Density-matrix bounds for singlet AsH₂⁺ as H1–As–H2 bends, (6e, 6o)

The model geometry, chosen for the singlet, is C2v, with these bond lengths in Å: each As–H 1.53. Angle: H1–As–H2 91°. From there the angle H1–As–H2 is set to θ = 75°, 90°, 105°, 120°, 135°, 150°, 165° and 180°. At each point H is the Coulomb Hamiltonian of 6 electrons in the 6 natural orbitals of a ¹A₁ CASSCF/def2-SVP solution, with 14 inner orbitals (7 a₁, 1 a₂, 3 b₁, 3 b₂) kept full. This finite model is defined by its integrals in double precision, and its lower bounds say nothing about the continuum.

Orbitals at 90° (C2v labels; main atomic weights):
1 (a₁): σ(As–H); As 4s 44%, H 1s 39%
2 (b₂): σ(As–H); H 1s 49%, As 4p 48%
3 (a₁): on As; As 4p 51%, As 4s 43%
4 (b₁): As 4pπ
5 (b₂): σ*(As–H); As 4p 49%, H 1s 49%
6 (a₁): σ*(As–H); H 1s 52%, As 4p 32%

E(θ) is H's lowest singlet eigenvalue, in millihartree (mEh) from −2234.732 hartree. The correlation energy will mean its depth below the restricted Hartree–Fock solution of H that is reached from Φ, the closed-shell determinant of these orbitals with most weight in that state. How do the lower bounds hold up along this path, and do MP2 or coupled cluster fall below them?

Energy bounds are rounded outwards (lower ones down, upper ones up), and MP2, CCSD and CCSD(T) energies towards E. The bounds' gaps, and the percentages that follow, come from the printed numbers, and are rounded up where marked ≤.

⟨H⟩ is linear in the one- and two-electron density matrices (the moments), so its minimum under conditions that every state obeys is a lower bound, here certified in interval arithmetic. The minimizing moments are called the optimum. With annihilators a, occupations n = a†a and their total N, ⟨B†B⟩ ≥ 0 for any linear combination B of monomials aa (D), a†a† (Q) or a†a (G). For aaa (T1) or a†aa (T2), the three-electron terms cancel in ⟨B†B + BB†⟩ ≥ 0. The moments are spin-invariant, and obey the sum rules ⟨X(N − 6)⟩ = ⟨XS_z⟩ = 0 for X = 1 or a†a.

Full CI gives the trial state Ψ (¹A₁), which is numerically exact, so the gaps below are the lower bounds' own slack.
θ | natural occupations | weight of Φ | correlation energy | E ≤
75° | 1.98 1.96 1.93 0.05 0.04 0.02 | 0.94 | 56.5 | −47.048
90° | 1.98 1.97 1.93 0.06 0.03 0.03 | 0.94 | 54.9 | −55.221
105° | 1.98 1.97 1.92 0.06 0.03 0.03 | 0.94 | 55.4 | −52.180
120° | 1.98 1.97 1.92 0.07 0.04 0.03 | 0.93 | 57.4 | −38.740
135° | 1.98 1.97 1.90 0.09 0.05 0.02 | 0.92 | 60.4 | −16.237
150° | 1.97 1.96 1.88 0.11 0.06 0.02 | 0.91 | 64.0 | 13.340
165° | 1.97 1.95 1.80 0.18 0.08 0.02 | 0.86 | 66.0 | 46.504
180° | 1.99 1.94 1.00 1.00 0.06 0.01 | 0.48 | 59.2 | 68.047

Lower bounds, with each gap as a share of the correlation energy:
θ | DQ | DQG | DQG+T1 | DQG+T1+T2
75° | −94.8 (85%) | −51.02 (7.0%) | −47.807 (1.3%) | −47.070 (0.039%)
90° | −92.0 (67%) | −59.24 (7.3%) | −55.976 (1.4%) | −55.242 (0.038%)
105° | −94.7 (77%) | −57.17 (9.0%) | −53.320 (2.1%) | −52.207 (0.049%)
120° | −88.7 (87%) | −44.28 (9.7%) | −40.126 (2.4%) | −38.776 (0.063%)
135° | −71.2 (91%) | −22.10 (9.7%) | −17.775 (2.5%) | −16.281 (0.073%)
150° | −43.1 (88%) | 7.02 (9.9%) | 11.701 (2.6%) | 13.279 (0.095%)
165° | −8.5 (83%) | 39.43 (11%) | 44.677 (2.8%) | 46.411 (0.14%)
180° | −7.1 (127%) | 66.356 (2.9%) | 67.879 (0.28%) | 68.046 (≤ 0.0017%)
mean seconds | 0.04 | 0.07 | 0.1 | 0.4

Next is the DQG optimum, uncertified. An eigenvalue is the least value of a condition's mean square over B with coefficients of norm 1 (– if above −10⁻⁵). At 180° another singlet is so close that the optimum may resemble a mixture of states.
θ | DQG gap | largest difference from Ψ's occupations | T1 eigenvalue | T2 eigenvalue | gap closed by T1
75° | 3.972 | 0.0067 | −0.0048 | −0.0069 | 81%
90° | 4.019 | 0.0083 | −0.0060 | −0.0075 | 81%
105° | 4.99 | 0.013 | −0.0072 | −0.0097 | 77%
120° | 5.54 | 0.015 | −0.0080 | −0.011 | 75%
135° | 5.863 | 0.017 | −0.0083 | −0.012 | 74%
150° | 6.32 | 0.018 | −0.0087 | −0.014 | 74%
165° | 7.074 | 0.017 | −0.013 | −0.017 | 74%
180° | 1.691 | 0.0060 | −0.015 | −0.019 | 90%

At 90°, Ψ has the leading weights |222000⟩ 0.941, |220200⟩ 0.026, |112011⟩ 0.0069 (digits are occupations of that point's natural orbitals, in order). The DQG optimum violates T2, for example on orbitals 1 [σ(As–H)] and 5, 6 [σ*(As–H)]. Take B₁ = a†₆↓a₅↑a₁↓ and B₂ = a†₅↓a₆↑a₁↓ (braces are anticommutators).
rounded mean of | Ψ | DQG
{B₁†, B₁} = n₁↓n₅↑(1−n₆↓) + (1−n₁↓)(1−n₅↑)n₆↓ = n₆↓ + n₁↓n₅↑ − n₁↓n₆↓ − n₅↑n₆↓ | 0.0128 | 0.0145
{B₂†, B₂} = n₁↓(1−n₅↓)n₆↑ + (1−n₁↓)n₅↓(1−n₆↑) | 0.0048 | 0.0005
{B₁†, B₂} = −[n₁↓ + (1−n₁↓)]a†₅↑a†₅↓a₆↓a₆↑ = −a†₅↑a†₅↓a₆↓a₆↑ | −0.0075 | −0.0069
In the last column the cross term's size exceeds the Cauchy–Schwarz limit √(0.0145×0.0005) = 0.0027. For B = B₁ + 2B₂, ⟨B†B + BB†⟩ = 0.0145 + 4×0.0005 − 4×0.0069 = −0.0111, against 0.0020 in Ψ. Alone, this 2×2 block gives E ≥ −58.77, closing 12% of the gap.

That optimum also violates T1, for example on orbitals 2 [σ(As–H)], 3 [on As] and 5, 6 [σ*(As–H)]. Take B₁ = a₃↓a₃↑a₂↑, B₂ = a₆↓a₆↑a₂↑ and B₃ = a₅↓a₅↑a₂↑.
rounded mean of | Ψ | DQG
{B₁†, B₁} = n₂↑n₃↑n₃↓ + (1−n₂↑)(1−n₃↑)(1−n₃↓) = 1 − n₂↑ − n₃↑ − n₃↓ + n₂↑n₃↑ + n₂↑n₃↓ + n₃↑n₃↓ | 0.9482 | 0.9542
{B₂†, B₂} = n₂↑n₆↑n₆↓ + (1−n₂↑)(1−n₆↑)(1−n₆↓) | 0.0107 | 0.0108
{B₃†, B₃} = n₂↑n₅↑n₅↓ + (1−n₂↑)(1−n₅↑)(1−n₅↓) | 0.0070 | 0.0046
{B₁†, B₂} = [n₂↑ + (1−n₂↑)]a†₃↑a†₃↓a₆↓a₆↑ = a†₃↑a†₃↓a₆↓a₆↑ | −0.0205 | −0.0077
{B₁†, B₃} = [n₂↑ + (1−n₂↑)]a†₃↑a†₃↓a₅↓a₅↑ = a†₃↑a†₃↓a₅↓a₅↑ | −0.0527 | −0.0734
{B₂†, B₃} = [n₂↑ + (1−n₂↑)]a†₆↑a†₆↓a₅↓a₅↑ = a†₆↑a†₆↓a₅↓a₅↑ | 0.0075 | 0.0069
For B = B₁ − 4B₂ + 9B₃, the last column gives ⟨B†B + BB†⟩ = 0.9542 + 16×0.0108 + 81×0.0046 + 8×0.0077 − 18×0.0734 − 72×0.0069 = −0.2568, against 0.3618 in Ψ. Alone, this 3×3 block gives E ≥ −58.83, closing 10% of the gap.

At 165°, where the DQG gap is largest in mEh, Ψ has the leading weights |222000⟩ 0.864, |220200⟩ 0.086, |202020⟩ 0.012. The DQG optimum violates T2, for example on orbitals 1 [σ(As–H)], 3 [on As] and 5 [σ*(As–H)]. Take B₁ = a†₃↓a₅↑a₁↑ and B₂ = a†₁↓a₅↑a₁↑.
rounded mean of | Ψ | DQG
{B₁†, B₁} = n₁↑(1−n₃↓)n₅↑ + (1−n₁↑)n₃↓(1−n₅↑) = n₃↓ − n₁↑n₃↓ + n₁↑n₅↑ − n₃↓n₅↑ | 0.010 | 0.007
{B₂†, B₂} = n₁↑(1−n₁↓)n₅↑ + (1−n₁↑)n₁↓(1−n₅↑) | 0.008 | 0.003
{B₁†, B₂} = −[n₁↑n₅↑ − (1−n₁↑)(1−n₅↑)]a†₁↓a₃↓ = (1 − n₁↑ − n₅↑)a†₁↓a₃↓ | −0.007 | −0.011
In the last column the cross term's size exceeds the Cauchy–Schwarz limit √(0.007×0.003) = 0.005. For B = B₁ + B₂, ⟨B†B + BB†⟩ = 0.007 + 0.003 − 2×0.011 = −0.012, against 0.004 in Ψ. Alone, this 2×2 block gives E ≥ 39.84, closing 5.8% of the gap.

That optimum also violates T1, for example on orbitals 1 [σ(As–H)], 3 [on As] and 4 [As 4pπ]. For B = a₄↓a₃↑a₁↑, {B†, B} = n₁↑n₃↑n₄↓ + (1−n₁↑)(1−n₃↑)(1−n₄↓) = 1 − n₁↑ − n₃↑ − n₄↓ + n₁↑n₃↑ + n₁↑n₄↓ + n₃↑n₄↓ has the rounded mean 0.000 in Ψ, but −0.004 in that optimum. Alone, this inequality gives E ≥ 39.56, closing 1.8% of the gap.

At 180°, Ψ has the leading weights |220200⟩ 0.482, |222000⟩ 0.482, |202020⟩ 0.012. The DQG optimum violates T1, for example on orbitals 3, 4 [As 4pπ]. For B = a₄↓a₄↑a₃↑, {B†, B} = n₃↑n₄↑n₄↓ + (1−n₃↑)(1−n₄↑)(1−n₄↓) = 1 − n₃↑ − n₄↑ − n₄↓ + n₃↑n₄↑ + n₃↑n₄↓ + n₄↑n₄↓ has the rounded mean 0.000 in Ψ, but −0.007 in that optimum. Alone, this inequality gains next to nothing.

MP2, CCSD (iterated from the CISD amplitudes) and CCSD(T) are floating-point values for the same H, on the restricted Hartree–Fock solution that Φ relaxes to. A value below a lower bound is marked with the first rung that shows it. Unmarked values lie above E.
θ | HOMO–LUMO gap (hartree) | MP2 | CCSD | CCSD(T)
75° | 0.55 | −25.3 | −46.936 | −46.977
90° | 0.53 | −33.5 | −55.106 | −55.159
105° | 0.50 | −30.0 | −52.014 | −52.109
120° | 0.48 | −15.4 | −38.52 | −38.654
135° | 0.45 | 9.2 | −15.95 | −16.133
150° | 0.41 | 41.8 | 13.69 | 13.468
165° | 0.35 | 78.3 | 46.98 | 46.71
180° | 0.29 | 99.9 | 68.097 | 68.019 < DQG+T1+T2
CCSD(T) is below this H's exact energy at 180°, by at least 68.046 − 68.019 = 0.027 mEh (0.046% of the correlation energy).

One point's lower bound and another's upper bound enclose E(180°) − E(90°), which the trial energies put at 123.268.
conditions | at least | at most | width over that
DQG | 66.356 − (−55.221) = 121.577 | 68.047 − (−59.24) = 127.287 | 4.6%
DQG+T1 | 67.879 − (−55.221) = 123.1 | 68.047 − (−55.976) = 124.023 | 0.75%
DQG+T1+T2 | 68.046 − (−55.221) = 123.267 | 68.047 − (−55.242) = 123.289 | 0.018%
DQG+T1 proves that 90° is the lowest of these points in this orbital space, whereas DQG cannot rule out 105°.